Glauber dynamics of a soft Widom–Rowlinson mixture on the diamond lattice

Every site of the diamond lattice (each site has 4 neighbours) has a particle A or B, or none (0). A configuration's weight has a factor 1/3 per bond that joins A to B and 3/2 per particle. At rate 1 each site is redrawn given the rest. Bound the generator's least nonzero decay rate Δ, for all large periodic systems whose sides are multiples of 6 cells.

All bounds and ranges are rounded outwards (lower limits down, upper ones up). The percentage width comes from the printed bounds.

Dobrushin's bound. A one-site difference between two coupled copies heals at rate 1. It spreads to a neighbour no faster than its influence, the total variation by which it changes that neighbour's law. So Δ ≥ 1 − Σ influence. Throughout, outside neighbours are treated as independent, even if shared or adjacent, which only adds cases. A site's law, as one neighbour (the partner) changes, with one row for each value of its odds, up to symmetry:
other neighbours | odds A:0:B without the partner | odds if the partner is A, 0, B | influence
A0B | 1:2:1 | 3:6:1, 1:2:1, 1:6:3 | 1/5
AAB | 3:6:1 | 9:18:1, 3:6:1, 1:6:1 | 11/56
000 | 3:2:3 | 3:2:1, 3:2:3, 1:2:3 | 1/3
A00 | 3:2:1 | 9:6:1, 3:2:1, 1:2:1 | 5/16
AA0 | 9:6:1 | 27:18:1, 9:6:1, 3:6:1 | 33/115
AAA | 27:18:1 | 81:54:1, 27:18:1, 9:18:1 | 261/952
Here 1 − (4·1/3) is −1/3, so it fails.

Pairs. Minus the generator is a sum H of projectors hₓ = 1 − (conditional average over site x), which commute unless adjacent, so H² ≥ H + Σ{h,h′} over bonds. Also {h,h′} ≥ −c(h + h′), with c the two sites' maximal correlation given the rest. The largest distinct values:
their odds without each other | joint weights | c²
3:2:3, 3:2:3 | [[9,6,3], [6,4,6], [3,6,9]] | 1/9
So the largest c equals the largest influence, and this gains nothing on Dobrushin.

Clusters. A semidefinite program shares the products in H² among the bonds and the connected sets of k sites, so that each set's Σb{h,h′} + Σah is ≥ 0 for every boundary. Then Δ ≥ 1 − Σa, summed over the sets that contain a site.
k | shapes | boundary cases | Δ ≥ (each a constant) | Δ ≥ (each a depends on the neighbours) | unknowns in the latter | seconds
2 | 1 | 55 | fails (≈ −0.33) | fails (≈ −0.028) | 30 | 0.05
3 | 1 | 385 | fails (≈ −0.21) | 0.0268 | 98 | 4
Without the positive products of non-neighbours, k = 3 gives 0.00788.

Upper bound. Δ ≤ ⟨H²⟩/⟨H⟩ for any test function. Take Σεₓuₓ, with u = 1, 0, −1 on A, 0, B and ε of one sign. With dₓ = hₓuₓ, the ratio is 1 + 2Σ_bonds Re(ε*ε′)⟨dd′⟩/Σ_sites |ε|²⟨d²⟩. Each average lies between its extremes over all boundary conditions of a surrounding patch:
patch | ⟨d²⟩ | ⟨dd′⟩ | Δ ≤
8 sites (0.03 s) | 0.368 to 0.507 | −0.124 to −0.063 | 0.503
10 sites (0.09 s) | 0.374 to 0.493 | −0.121 to −0.064 | 0.481
12 sites (0.6 s) | 0.38 to 0.482 | −0.118 to −0.065 | 0.461
Per cell, the last is 1 + (−8·0.065)/(2·0.482). So 0.0268 ≤ Δ ≤ 0.461, a width of 94% of the upper bound.